Gap of an XYZ ferromagnet at its factorizing field on the anisotropic triangular lattice

Spins ½ sit on the anisotropic triangular lattice (each site has 4 slanted bonds and 2 horizontal bonds). H sums a term h over the bonds: P + 2Q on slanted bonds and (1/2)P + Q on horizontal bonds, where P projects on |↑↑⟩ − 2|↓↓⟩ and Q on the singlet. Bound the least nonzero level Δ in the limit of large tori.

All bounds are rounded outwards (lower ones down, upper ones up). The percentage width comes from the printed bounds.

In Pauli matrices, h = 3/4 − (7/10)XX′ − (3/10)YY′ − (1/4)ZZ′ − (3/20)(Z + Z′) on slanted bonds and h = 3/8 − (7/20)XX′ − (3/20)YY′ − (1/8)ZZ′ − (3/40)(Z + Z′) on horizontal bonds. The two uniform products of |↑⟩ ± (√2/2)|↓⟩ have zero energy, and overlap by 1/3 per site.

Upper bounds. Call one ground state's spin 0 and the orthogonal spin 1. Then h on slanted bonds gives 01 the energy 7/5 and 11 the energy 1/5, with amplitude −3/5 for 01 ↔ 10 and −√2/5 for 01 ↔ 11; h on horizontal bonds gives 01 the energy 7/10 and 11 the energy 1/10, with amplitude −3/10 for 01 ↔ 10 and −√2/10 for 01 ↔ 11. Waves of a few flips become orthogonal to both ground states on large tori. One flip spread evenly over all sites costs 4 × 4/5 + 2 × 2/5 = 4. The normalized uniform waves of one flip, two on slanted bonds and two on horizontal bonds have the matrix [[4,−4/5,−√2/5], [−4/5,54/5,−6√2/5], [−√2/5,−6√2/5,127/10]], whose lowest level gives Δ ≤ 3.89. Bloch waves of all configurations within 1, 2, 3 moves of one flip (4, 21, 118 per cell, 0.09 s) give 3.89, 3.87, 3.86, and 96.9% of the best one's weight is on single flips. Allowing up to 5 moves gains nothing in the first 3 digits.

Lower bounds come from H² ≥ γH. In H², products of disjoint bonds are ≥ 0, and adjacent ones obey {h,h′} ≥ −c(h + h′), with c set by the worse parity sector of three spins:
horizontal then horizontal, on ↓↑↑, ↑↓↑, ↑↑↓, ↓↓↓: h + h′ = [[6,−5,0,−2], [−5,10,−5,0], [0,−5,6,−2], [−2,0,−2,8]]/10, {h,h′} = [[10,−30,29,−18], [−30,50,−30,20], [29,−30,10,−18], [−18,20,−18,32]]/100, c = 19/60
horizontal then slanted, on ↓↑↑, ↑↓↑, ↑↑↓, ↓↓↓: h + h′ = [[7,−5,0,−4], [−5,15,−10,0], [0,−10,11,−2], [−4,0,−2,12]]/10, {h,h′} = [[10,−30,29,−18], [−30,50,−30,20], [29,−30,10,−18], [−18,20,−18,32]]/50, c = 0.4496 ≤ 0.45
slanted then slanted, on ↓↑↑, ↑↓↑, ↑↑↓, ↓↓↓: h + h′ = [[6,−5,0,−2], [−5,10,−5,0], [0,−5,6,−2], [−2,0,−2,8]]/5, {h,h′} = [[10,−30,29,−18], [−30,50,−30,20], [29,−30,10,−18], [−18,20,−18,32]]/25, c = 19/30
Also h ≤ h² ≤ 2h on slanted bonds and (1/2)h ≤ h² ≤ h on horizontal bonds. So the weakest bonds, the slanted ones, are left with γ = 1 − 6 × 19/30 − 4 × 0.45 ≈ −4.6, which proves nothing.

Knabe's argument squares the star of bonds at each site, which counts each adjacent pair once and each h² twice. The star of 6 has gap ≥ 0.64. Then the weakest bonds, the slanted ones, are left with γ = 0.64 + 0.64 − 2 ≈ −0.72, which proves nothing.
The triangles of bonds have gap (47 − 3√65)/20 ≥ 1.14. Square each instead, correct the count of h², and pay c for the adjacent pairs left over. Then the weakest bonds, the slanted ones, are left with γ = 2 × 1.14 − 2 − 4 × 19/30 − 2 × 0.45 ≈ −3.2, which proves nothing.

A semidefinite program instead splits H² − γH, sharing out its nearby products and each P and Q among clusters so that every cluster's operator is ≥ 0:
clusters added | shapes so far | unknown weights | Δ ≥ | seconds
three connected sites | 5 | 14 | fails (≈ −0.14) | 0.03
a site with its neighbours and all their mutual bonds | 6 | 43 | 3.21 | 0.3
all connected sets of 4 | 22 | 183 | 3.21 | 0.6
all connected sets of 5 | 77 | 1054 | 3.55 | 4
Without the products of disjoint bonds, the last row would give 1.35.

So 3.55 ≤ Δ ≤ 3.86, a width of 8.0% of the upper bound.